Raising a lower bound with batches of operators: three C–H σ bonds and two lone pairs of [HOO···CH₃···H]⁻ with C 1.83 Å from O5 and 1.48 Å from H8

The reacting complex [HOO···CH₃···H]⁻, with C 1.83 Å from O5 and 1.48 Å from H8, in a straight line. Its heavy atoms lie in the xy plane. Bond lengths in Å: C–H2, C–H4 1.08. We keep 10 electrons in 8 localized RHF/6-31G* orbitals, and freeze the other 18. Filled in the mean field: 1 = σ(C–H2), 2 = σ(C–H4), 3 = p(O5), 4 = pz(O5), 5 = σ(C–H8). Empty: 6 = σ*(C–H8), 7 = σ*(C–H2), 8 = σ*(C–H4).

Let a_p and b_p remove an up and a down electron from orbital p, and E_pq = a_p†a_q + b_p†b_q. Then H = Σ h_pq E_pq + ½ Σ (pq|rs) (E_pq E_rs − δ_qr E_ps) is defined by these rounded integrals, with h_pq = h_qp and (pq|rs) = (qp|rs) = (rs|pq). Any others are set to zero. That can drop small repulsion integrals, apart from their mean field, which we add to h. With that and the rounding, this H is only a model of the active space. Energies are in millihartree.
h11 = −3717, h22 = −3730, h33 = −3764, h44 = −3671, h55 = −2843, h66 = −3113, h77 = −2804, h88 = −2798, h12 = −138, h13 = −53, h15 = −46, h16 = 43, h17 = −378, h18 = −48, h23 = −65, h24 = −29, h25 = −45, h26 = 47, h27 = −49, h28 = −371, h35 = 176, h36 = −54, h37 = 36, h38 = 44, h56 = −513, h57 = −36, h58 = −36, h67 = 62, h68 = 60, h78 = −51
(11|11) = 707, (11|22) = 395, (11|33) = 280, (11|44) = 259, (11|55) = 348, (11|66) = 446, (11|77) = 644, (11|88) = 403, (22|22) = 711, (22|33) = 285, (22|44) = 260, (22|55) = 349, (22|66) = 448, (22|77) = 408, (22|88) = 646, (33|33) = 718, (33|44) = 668, (33|55) = 199, (33|66) = 337, (33|77) = 276, (33|88) = 279, (44|44) = 771, (44|55) = 182, (44|66) = 305, (44|77) = 254, (44|88) = 255, (55|55) = 540, (55|66) = 456, (55|77) = 340, (55|88) = 338, (66|66) = 542, (66|77) = 444, (66|88) = 442, (77|77) = 638, (77|88) = 413, (88|88) = 638
(12|12) = 14, (15|15) = 13, (16|16) = 27, (17|17) = 157, (18|18) = 20, (25|25) = 14, (26|26) = 28, (27|27) = 20, (28|28) = 157, (34|34) = 36, (36|36) = 54, (56|56) = 120, (67|67) = 26, (68|68) = 26, (78|78) = 21
(11|12) = 16, (11|27) = 30, (11|28) = 94, (11|35) = −26, (11|36) = −49, (11|37) = 22, (11|56) = 93, (11|57) = 18, (22|12) = 17, (22|17) = 96, (22|18) = 29, (22|35) = −28, (22|36) = −50, (22|38) = 23, (22|56) = 94, (22|58) = 18, (33|15) = −14, (33|16) = −25, (33|17) = 31, (33|25) = −14, (33|26) = −27, (33|28) = 30, (33|36) = 113, (33|37) = −27, (33|38) = −26, (33|56) = 64, (33|67) = −33, (33|68) = −33, (44|15) = −12, (44|16) = −22, (44|17) = 21, (44|25) = −12, (44|26) = −23, (44|28) = 19, (44|36) = 112, (44|37) = −27, (44|38) = −27, (44|56) = 55, (44|67) = −29, (44|68) = −28, (55|15) = 24, (55|16) = 26, (55|17) = 48, (55|25) = 24, (55|26) = 26, (55|28) = 48, (55|36) = −54, (55|56) = −62, (55|67) = 25, (55|68) = 25, (66|12) = 13, (66|15) = 10, (66|17) = 103, (66|25) = 10, (66|28) = 103, (66|35) = −20, (66|36) = −48, (66|56) = 54, (66|78) = −11, (77|12) = 11, (77|27) = 22, (77|28) = 99, (77|35) = −26, (77|36) = −49, (77|37) = 22, (77|56) = 94, (77|57) = 17, (88|12) = 11, (88|17) = 98, (88|18) = 22, (88|28) = −13, (88|35) = −27, (88|36) = −49, (88|38) = 22, (88|56) = 93, (88|58) = 17
(12|17) = 11, (12|18) = 14, (12|27) = 14, (12|28) = 11, (12|78) = 13, (15|16) = 17, (15|67) = 15, (16|26) = 13, (16|57) = 12, (16|67) = 24, (16|68) = 11, (17|28) = 39, (17|35) = −11, (17|36) = −20, (17|56) = 40, (18|27) = 12, (18|78) = 17, (23|28) = 10, (25|26) = 17, (25|68) = 15, (26|58) = 12, (26|67) = 11, (26|68) = 25, (27|78) = 17, (28|35) = −11, (28|36) = −20, (28|56) = 40, (35|56) = −24, (36|37) = −13, (36|38) = −13, (57|67) = 12, (58|68) = 12, (67|68) = 11

E₀ is the lowest energy of this finite-basis H for 10 electrons with total spin 0. ⟨H⟩ is linear in the moments γ_pq = ⟨E_pq⟩ and Γ(pq|rs) = ⟨E_pq E_rs⟩ − δ_qr γ_ps, the spin-free one- and two-electron reduced density matrices (RDMs). As H is real, we can take the state to be real, with γ_pq = γ_qp and Γ(pq|rs) = Γ(rs|pq) = Γ(qp|sr). Minimizing ⟨H⟩ over all values of the moments that meet a chosen set of necessary conditions is a semidefinite program, and gives a lower bound (the variational 2-RDM method, or bootstrap).

Our operators are the excitations E_pq, the triplet excitations M_pq = √6 b_p†a_q, the singlet pairs S_pq = b_q a_p + b_p a_q, the triplet pairs T_pq = √6 a_q a_p, the hole pairs S† and T†, and c_p = √2 a_p and c†. The square roots only clear fractions. Averaging a state over all directions of its spin leaves γ and Γ unchanged, so we always do so, for trial states too. Then γ and Γ determine the averages of our operators' products.

The N-representability conditions that we impose are:
- Sum rules, two for the number of electrons and one for the total spin: Σ γ_pp = 10, Σ_r Γ(pq|rr) = 9γ_pq and Σ_r Γ(pr|rq) = −3γ_pq.
- Box bounds: 0 ≤ γ_pp ≤ 2, 0 ≤ Γ(pp|qq) ≤ 4, and any other γ is within ±1 and Γ within ±2.
- ⟨A†A⟩ ≥ 0 for each single operator A above.
- The square O†O has ⟨O†O⟩ ≥ 0 for every real combination O of the operators in a chosen basis, so that their moment matrix ⟨A†B⟩ is positive semidefinite. It has a block for each type of operator, and the constant 1 counts as type E. Complete blocks give the P (S, T), Q (S†, T†) and G (E, M) conditions.

This H is small enough to diagonalize, so we do that first. To make a trial state, we take the main kets of the exact lowest state, and optimize and round their amplitudes. This trial state, which we don't normalize, gives an upper bound. In its kets, pq creates the singlet pair a_p†b_q† + a_q†b_p†, and pp creates a_p†b_p†.
ψ = 200|11 22 33 44 55⟩ − 22|11 22 33 44 66⟩ − 17|11 33 44 55 88⟩ − 17|22 33 44 55 77⟩ − 6|11 22 44 55 66⟩ + 4|11 22 33 44 56⟩ + 3|11 25 33 44 68⟩ − 3|11 33 44 55 66⟩ + 3|15 22 33 44 67⟩ − 3|17 28 33 44 55⟩ − 3|22 33 44 55 66⟩ + 2|11 22 35 44 66⟩ − 2|11 28 33 44 56⟩ + 2|11 28 36 44 55⟩ + 2|11 33 44 66 88⟩ − 2|17 22 33 44 56⟩ + 2|17 22 36 44 55⟩ − 2|18 27 33 44 55⟩ + 2|22 33 44 66 77⟩ + 2|33 44 55 77 88⟩ − |11 22 36 44 55⟩ + |11 22 44 55 67⟩ + |11 22 44 55 68⟩ − |11 25 33 44 66⟩ + |11 28 33 44 66⟩ − |11 33 44 55 77⟩ + |12 33 44 55 66⟩ − |12 33 44 55 77⟩ − |12 33 44 55 88⟩ − |15 22 33 44 66⟩ + |17 22 33 44 66⟩ − |22 33 44 55 88⟩
Its energy is U ≈ −19308.970, and its correlation energy, counted from its first ket, is 52. The orbitals hold 1.98, 1.98, 2.00, 2.00, 1.97, 0.03, 0.02 and 0.02 electrons. By the gap we mean U minus the lower bound, and by a gain or loss a rise or fall of the lower bound. We also solve with complete blocks beforehand, and use that bound and E₀ to judge our progress and decide when to stop.

We start from the 195 operators that come nearest to annihilating ψ, and add 7 by a quick search that, after each solve, takes the candidate with the highest estimated gain per operator. That gives this basis:
Block E: all but the constant, E11, E22, E33, E44, E55, E61, E62, E63, E64, E65, E73, E74, E75, E81, E83, E84 and E85
Block M: all but M61, M62, M63, M64, M65, M71, M72, M73, M74, M75, M81, M82, M83, M84 and M85
Block S: all but S12, S13, S14, S15, S22, S23, S24, S25, S33, S34, S35, S44, S45 and S55
Block S†: all but S77†, S78† and S88†
Block T: all but T12, T13, T14, T15, T23, T24, T25, T34, T35 and T45
Block T†: all but T67†, T68† and T78†
Block c: c6, c7, c8
Block c†: all but c6†, c7† and c8†
The bound is then −19366.0.

For a large molecule, one solve for each operator is too slow, so here we add batches of up to 9. A candidate is an operator or small group that would give its block a negative eigenvalue at the minimizer, and its square is that of the lowest eigenvector. In each round we shortlist up to 80 candidates, by cheap estimates that use ψ. Choices are made before rounding, and ties or very near ties are broken arbitrarily. Gains, losses and computed bounds follow from the rounded gaps, so a very small gain or loss shows as zero. Moments, matrix entries, weights and other diagnostics are each rounded from unrounded values, so they can disagree in the last digits, or show as zero when small. Numbers are computed in floating point unless they are called proved. Proved bounds are rounded outwards, and the windows between them come from the printed numbers, as do percentages. By the minimizer we mean the optimal moments, taken near their analytic centre if they aren't unique.

If a square averages to −v at the minimizer, forcing it up to zero should raise the bound by about kv²/2, where k is its stiffness. A new operator often gains more than that, since it allows other squares too. One extra solve gives the stiffness of every square: 1/k = gᵀ(∇²Φ)⁻¹g, where g is the gradient of that average with respect to the independent moments, and Φ = −μ Σ log det is the interior-point solver's barrier, summed over the blocks and scalar inequalities, at the central path's point with μ = gap/200.

Candidates can overlap, if they push the minimizer the same way. With C_ij = g_iᵀ(∇²Φ)⁻¹g_j, the overlap of two is C_ij/√(C_ii C_jj), and a batch's joint estimate is the maximum of w·v − wᵀCw/2 over weights w ≥ 0. We fill batches in several ways: by violation per operator, by estimate per operator, by whatever adds most to the joint estimate per operator, and by estimate within each of the two most promising blocks, if that gives a full batch that is new. To offset the factors √6, we divide the violations in blocks M, T and T† by 3 before comparing them. We then solve again for each batch and keep the best. The gains of single candidates and pairs are shown only for comparison, and the pairs are mostly those with the lowest and highest overlaps.

The dual solution is a certificate: it writes ⟨H⟩ as the bound plus nonnegative terms, such as weighted squares. A term's slack is its value in ψ, so the slacks add up to the gap and show where the bound, or ψ, falls short. In a tight certificate, an operator's square can therefore have a large weight only if the operator nearly annihilates ψ. A certificate's split into squares isn't unique, so squares that we quote in different places can come from different splits.

Round 1. The gap is 57.0.
Terms with most slack, taking at most one from each block: the square of E28 + 0.6 E56 + 0.51 E17 − 0.43 E36 + … with weight 213 has 20; the square of S55† + 0.58 S22† + 0.45 S33† + 0.39 S11† + … with weight 82 has 6.
The candidates in any of the batches:
add | lowest eigenvector of the enlarged matrix | eigenvalue −v | eigenvector's square in ψ | k | kv²/2 | gain
1 | 0.7 E56 − 0.5 E28 − 0.3 E17 − 0.1 + … | −0.016 | 0.026 | 4000 | 0.5 | 1.6
E33 | 0.7 E56 − 0.5 E28 − 0.3 E17 − 0.07 E33 + … | −0.016 | 0.027 | 3800 | 0.5 | 1.6
E44 | 0.7 E56 − 0.5 E28 − 0.3 E17 − 0.07 E44 + … | −0.016 | 0.026 | 3800 | 0.5 | 1.6
E55 | 0.7 E56 − 0.5 E28 − 0.3 E36 − 0.07 E55 + … | −0.018 | 0.032 | 3700 | 0.6 | 1.7
E63 | 0.6 E36 − 0.5 E17 − 0.4 E28 + 0.07 E63 + … | −0.0090 | 0.025 | 1100 | <0.1 | 1.1
E65 | 0.6 E56 + 0.5 E17 + 0.4 E28 + 0.2 E65 + … | −0.11 | 0.063 | 830 | 5.0 | 11.8
E81 | 0.8 E27 + 0.5 E18 − 0.2 E21 + 0.1 E81 + … | −0.036 | 0.058 | 630 | 0.4 | 2.1
E84 | 0.8 E28 − 0.4 E17 − 0.2 E46 − 0.002 E84 + … | −0.0000081 | 0.024 | 12000 | <0.1 | 0.0
M65 | 0.7 M56 + 0.5 M66 − 0.3 M55 − 0.2 M65 + … | −0.042 | 0.052 | 76 | 0.1 | 0.7
M71, M82 | 0.8 M28 + 0.5 M17 − 0.2 M82 − 0.1 M71 + … | −0.34 | 0.16 | 51 | 2.9 | 7.6
M82 | 0.9 M28 + 0.4 M17 − 0.2 M82 + 0.1 M22 + … | −0.22 | 0.11 | 130 | 3.1 | 5.9
S12 | 0.9 S78 + 0.3 S66 + 0.2 S27 + 0.2 S12 + … | −0.052 | 0.049 | 340 | 0.5 | 1.1
S13 | 0.9 S77 + 0.2 S17 + 0.1 S11 − 0.017 S13 + … | −0.00056 | 0.015 | 3300 | <0.1 | 0.0
S15 | 0.9 S67 + 0.3 S57 − 0.2 S77 + 0.1 S15 + … | −0.024 | 0.019 | 760 | 0.2 | 0.7
S22 | 0.9 S88 + 0.3 S77 + 0.2 S22 + 0.2 S66 + … | −0.16 | 0.061 | 400 | 5.1 | 10.2
S23 | 0.9 S88 + 0.3 S58 + 0.3 S77 − 0.03 S23 + … | −0.0014 | 0.035 | 1700 | <0.1 | 0.1
S25 | 0.6 S68 + 0.6 S58 − 0.2 S88 + 0.1 S25 + … | −0.013 | 0.023 | 880 | 0.1 | 0.3
S33 | 0.6 S67 − 0.5 S17 + 0.3 S57 − 0.015 S33 + … | −0.00074 | 0.0093 | 290 | <0.1 | 0.0
S35 | 0.5 S17 − 0.5 S58 − 0.4 S88 + 0.006 S35 + … | −0.000055 | 0.012 | 850 | <0.1 | 0.0
S55 | 0.7 S66 − 0.6 S56 + 0.2 S78 + 0.2 S55 + … | −0.061 | 0.033 | 7.3 | <0.1 | 1.3
S77† | 0.9 S11† + 0.4 S22† − 0.2 S17† + 0.1 S77† + … | −0.086 | 0.024 | 800 | 3.0 | 7.1
S78† | S12† + 0.2 S27† + 0.1 S78† + 0.1 S15† + … | −0.035 | 0.035 | 87 | 0.1 | 1.0
S88† | 0.9 S22† + 0.2 S88† + 0.2 S11† − 0.2 S28† + … | −0.15 | 0.053 | 580 | 6.5 | 11.3
Some pairs of them:
one | other | overlap | gain from both
1 | E33 | 0.99 | 1.8
1 | E44 | 0.99 | 1.6
1 | M71, M82 | 0.02 | 8.9
E65 | M65 | −0.52 | 13.0
The batches:
filled by | candidates | sum of estimates | joint estimate | gain
most violated | S22; S88†; E65; S77†; M82; S55; S12; E81; S78† | 23.7 | 19 | 38.8
highest estimates | S88†; S22; E65; M82; S77†; E55; 1; E44; E33 | 24.8 | 18 | 39.1
best joint estimate | S88†; E65; S77†; M65; E63; M71, M82; E84; S22 | 22.6 | 30 | 45.1
block S only | S22; S12; S15; S25; S55; S23; S13; S33; S35 | 5.9 | 6.8 | 17.7
We keep E63, E65, E84, M65, M71, M82, S22, S77† and S88†.

Round 2. The gap is 11.93.
Terms with most slack: the square of S12† + 0.9 S33† + 0.57 S22† + 0.57 S11† + … with weight 45 has 1.5; the square of E28 + 0.98 E17 + 0.63 E56 − 0.45 E36 + … with weight 128 has 1.4.
The candidates in any of the batches:
add | eigenvector | −v | in ψ | k | kv²/2 | gain
1 | 0.8 E56 − 0.4 E36 + 0.2 E28 − 0.1 + … | −0.010 | 0.0074 | 13000 | 0.65 | 0.97
E11 | 0.8 E56 − 0.4 E36 + 0.2 E28 − 0.05 E11 + … | −0.010 | 0.0073 | 12000 | 0.60 | 0.91
E22 | 0.8 E56 − 0.4 E36 + 0.2 E28 − 0.05 E22 + … | −0.010 | 0.0073 | 12000 | 0.60 | 0.90
E33 | 0.8 E56 − 0.4 E36 + 0.2 E28 − 0.05 E33 + … | −0.010 | 0.0077 | 12000 | 0.60 | 0.99
E44 | 0.8 E56 − 0.4 E36 + 0.2 E28 − 0.05 E44 + … | −0.010 | 0.0076 | 12000 | 0.60 | 0.97
E55 | 0.8 E56 − 0.4 E36 + 0.3 E28 − 0.05 E55 + … | −0.011 | 0.0083 | 12000 | 0.73 | 1.07
E61 | 0.5 E26 + 0.4 E67 + 0.4 E16 + 0.06 E61 + … | −0.0058 | 0.0077 | 7800 | 0.13 | 0.31
E62 | 0.5 E16 + 0.5 E26 + 0.4 E68 + 0.06 E62 + … | −0.0055 | 0.0075 | 9000 | 0.14 | 0.28
E81 | 0.5 E28 − 0.5 E27 − 0.5 E18 − 0.03 E81 + … | −0.0013 | 0.0023 | 19000 | 0.02 | 0.09
M61, M62 | 0.5 M16 + 0.5 M26 − 0.3 M67 − 0.3 M56 + … | −0.018 | 0.021 | 1200 | 0.19 | 0.41
M63 | 0.7 M36 + 0.6 M56 + 0.2 M27 − 0.05 M63 + … | −0.0053 | 0.0061 | 3300 | 0.05 | 0.18
M72 | 0.5 M18 − 0.4 M17 + 0.3 M16 − 0.03 M72 + … | −0.0032 | 0.011 | 2500 | 0.01 | 0.05
M73 | 0.5 M16 + 0.3 M36 + 0.3 M35 + 0.015 M73 + … | −0.0010 | 0.0064 | 58 | <0.01 | 0.02
M75 | 0.7 M16 − 0.4 M26 + 0.3 M18 − 0.03 M75 + … | −0.0031 | 0.0065 | 97 | <0.01 | 0.03
M81 | 0.5 M28 − 0.5 M27 + 0.3 M17 + 0.03 M81 + … | −0.0033 | 0.010 | 2800 | 0.02 | 0.06
M83 | 0.5 M36 + 0.3 M26 − 0.3 M33 + 0.017 M83 + … | −0.0016 | 0.0082 | 43 | <0.01 | 0.04
M85 | 0.7 M26 − 0.3 M16 + 0.3 M56 − 0.03 M85 + … | −0.0028 | 0.0086 | 170 | <0.01 | 0.02
S12 | 0.8 S78 + 0.4 S66 − 0.3 S88 + 0.08 S12 + … | −0.011 | 0.017 | 1500 | 0.09 | 0.23
S55 | 0.8 S66 + 0.3 S78 − 0.3 S56 + 0.1 S55 + … | −0.025 | 0.0078 | 1.5 | <0.01 | 0.48
S78† | 0.9 S12† + 0.2 S27† + 0.2 S18† + 0.05 S78† + … | −0.0051 | 0.010 | 2400 | 0.03 | 0.31
Some pairs of them:
one | other | overlap | gain from both
1 | E33 | 1.00 | 1.11
1 | E44 | 1.00 | 0.97
E22 | E61 | −0.03 | 1.24
S55 | S78† | −0.82 | 0.91
The batches:
filled by | candidates | sum of estimates | joint estimate | gain
most violated | S55; S12; E55; E33; E44; 1; E11; E22; E61 | 4.00 | 0.95 | 4.12
highest estimates | E55; E33; 1; E44; E22; E11; E62; E61; S12 | 4.14 | 1.0 | 4.32
best joint estimate | E55; E61; E62; S12; M61, M62; M63; S78†; S55 | 1.36 | 1.2 | 2.97
block E only | E55; E33; 1; E44; E22; E11; E62; E61; E81 | 4.07 | 1.0 | 4.38
block M only | M61, M62; M63; M81; M72; M85; M75; M83; M73 | 0.27 | 0.24 | 0.82
We keep the constant, E11, E22, E33, E44, E55, E61, E62 and E81.

Round 3. The gap is 7.55.
Slack in each block or other part of the certificate, leaving out any that rounds to zero: E 3.8, M 1.5, S 0.2, S† 1.5, T† 0.6.
The off-diagonal moments that lower the minimizer's energy most, relative to ψ, are Γ(28|28) = −0.190 (−0.168 in ψ; coefficient 157 in ⟨H⟩, counting every term with this moment), Γ(17|17) = −0.189 (−0.168 in ψ; coefficient 157 in ⟨H⟩), Γ(36|44) = −0.033 (−0.020 in ψ; coefficient 224 in ⟨H⟩) and γ56 = 0.0365 (0.0338 in ψ; coefficient −1026 in ⟨H⟩).
The candidates in any of the batches:
add | eigenvector | −v | in ψ | k | kv²/2 | gain
E73 | 0.7 E16 − 0.5 E36 − 0.3 E28 + 0.025 E73 + … | −0.0012 | 0.0024 | 16000 | 0.01 | 0.09
E83 | 0.7 E26 − 0.5 E36 − 0.3 E28 + 0.024 E83 + … | −0.0011 | 0.0027 | 9600 | 0.01 | 0.09
E85 | 0.5 E58 + 0.4 E16 − 0.4 E26 − 0.03 E85 + … | −0.0011 | 0.0031 | 61 | <0.01 | 0.02
M61 | 0.6 M57 − 0.4 M58 − 0.4 M56 − 0.04 M61 + … | −0.0051 | 0.0043 | 1500 | 0.02 | 0.05
M62 | 0.6 M58 − 0.4 M57 + 0.4 M16 − 0.04 M62 + … | −0.0056 | 0.0048 | 1600 | 0.03 | 0.07
M63 | 0.6 M36 + 0.5 M56 − 0.3 M37 − 0.04 M63 + … | −0.0039 | 0.0040 | 5000 | 0.04 | 0.12
M72 | 0.6 M17 + 0.3 M32 + 0.3 M38 + 0.015 M72 + … | −0.0011 | 0.0036 | 4300 | <0.01 | 0.02
M73 | 0.6 M17 + 0.5 M33 − 0.4 M77 + 0.012 M73 + … | −0.00063 | 0.0043 | 230 | <0.01 | 0.02
M75 | 0.5 M57 + 0.4 M28 − 0.3 M56 + 0.019 M75 + … | −0.0011 | 0.0051 | 18 | <0.01 | 0.01
M81 | 0.7 M28 − 0.3 M58 + 0.3 M57 + 0.015 M81 + … | −0.0011 | 0.0032 | 3700 | <0.01 | 0.02
M83 | 0.8 M28 + 0.2 M36 + 0.2 M56 + 0.012 M83 + … | −0.00062 | 0.0042 | 360 | <0.01 | 0.01
M85 | 0.6 M58 + 0.4 M17 − 0.3 M56 + 0.019 M85 + … | −0.0011 | 0.0056 | 14 | <0.01 | 0.01
S12, S55 | 0.8 S66 + 0.6 S78 − 0.1 S56 − 0.1 S88 + … | −0.016 | 0.010 | 0.39 | <0.01 | 0.07
S15 | 0.7 S67 − 0.5 S77 − 0.4 S68 + 0.04 S15 + … | −0.0014 | 0.0026 | 3100 | <0.01 | 0.00
S23 | 0.9 S88 + 0.2 S78 + 0.2 S66 − 0.017 S23 + … | −0.00057 | 0.0039 | 13000 | <0.01 | 0.01
S25 | 0.6 S68 − 0.6 S88 − 0.4 S67 + 0.04 S25 + … | −0.0013 | 0.0029 | 3400 | <0.01 | 0.00
S35 | 0.6 S77 + 0.6 S88 + 0.2 S66 + 0.009 S35 + … | −0.00016 | 0.0044 | 670 | <0.01 | 0.00
S78† | 0.8 S12† − 0.3 S15† − 0.3 S25† + 0.04 S78† + … | −0.0026 | 0.0052 | 1800 | 0.01 | 0.12
T67† | 0.7 T13† − 0.4 T23† + 0.3 T56† + 0.015 T67† + … | −0.0010 | 0.0014 | 6300 | <0.01 | 0.01
Some pairs of them:
one | other | overlap | gain from both
E85 | S12, S55 | 1.00 | 0.10
M63 | M73 | 0.03 | 0.16
M85 | S12, S55 | 0.94 | 0.10
S35 | S78† | −0.85 | 0.13
The batches:
filled by | candidates | sum of estimates | joint estimate | gain
most violated | S12, S55; S78†; M62; M61; S15; M63; S25; E73 | 0.11 | 0.09 | 0.61
highest estimates | M63; M62; M61; E73; S78†; E83; T67†; S25; S15 | 0.12 | 0.09 | 0.55
best joint estimate | M63; M62; M61; E73; E83; S78†; S35; E85; S23 | 0.12 | 0.12 | 0.56
block M only | M63; M62; M61; M72; M81; M83; M73; M75; M85 | 0.09 | 0.07 | 0.49
We keep E73, M61, M62, M63, S12, S15, S25, S55 and S78†.

With 27 operators added, the bound is −19315.91 and the gap is 6.94. We stop here, because little is left to gain in this way.

To judge what completing one block would gain, we can add up kv²/2 over the negative eigenvectors that it would have at the last minimizer:
block | lowest eigenvalue | Σ kv²/2 | gain
E | −0.0014 | 0.01 | 0.10
M | −0.0032 | 0.03 | 0.18
S | −0.0070 | 0.11 | 0.36
T | 0.0007 | 0 | 0.00
T† | −0.00081 | <0.01 | 0.03
Completing every block, which gives all of P, Q and G, would leave a gap of 6.37. Adding the T1 and T2 conditions as well, ⟨O†O + OO†⟩ ≥ 0 for every cubic O, would leave 1.106.

The sum-of-squares certificate for the conditions that we chose, rounded to rational numbers and verified in exact arithmetic, proves E₀ ≥ −19315.91. These are some of its main squares:
weight | operator | slack
380 | E17 + 0.15 E66 + 0.15 E22 − 0.26 + … | 0.4
368 | E28 − 0.16 E88 + 0.16 E77 + 0.15 E11 + … | 0.3
111 | E22 + E88 + 0.28 E52 − 1.05 + … | 0.4
110 | S22† + 0.16 S11† + 0.15 S12† + 0.12 S28† + … | 0.2
104 | E77 + 0.99 E11 + 0.38 E56 − 1.39 + … | 0.4
55 | M56 + 0.38 M55 + 0.23 M66 + 0.23 M36 + … | 0.2
Since E17 takes an electron from the nearly empty σ*(C–H2), it nearly annihilates ψ, and its square averages to only 0.018 there.
The sum E11 + E77 counts the electrons in σ(C–H2) and σ*(C–H2) together, and that number fluctuates much less than its parts: its variance is 0.0013 in ψ, against 0.032 for E77 alone.
The sum E22 + E88 counts the electrons in σ(C–H4) and σ*(C–H4) together, and that number fluctuates much less than its parts: its variance is 0.0013 in ψ, against 0.032 for E22 alone.

With the trial state, we have proved −19315.91 ≤ E₀ ≤ −19308.96, a window of 6.95, or 13% of ψ's correlation energy. Our earlier diagonalization gave E₀ ≈ −19310.00, so the lower bound is off by 5.91 and the upper by 1.04.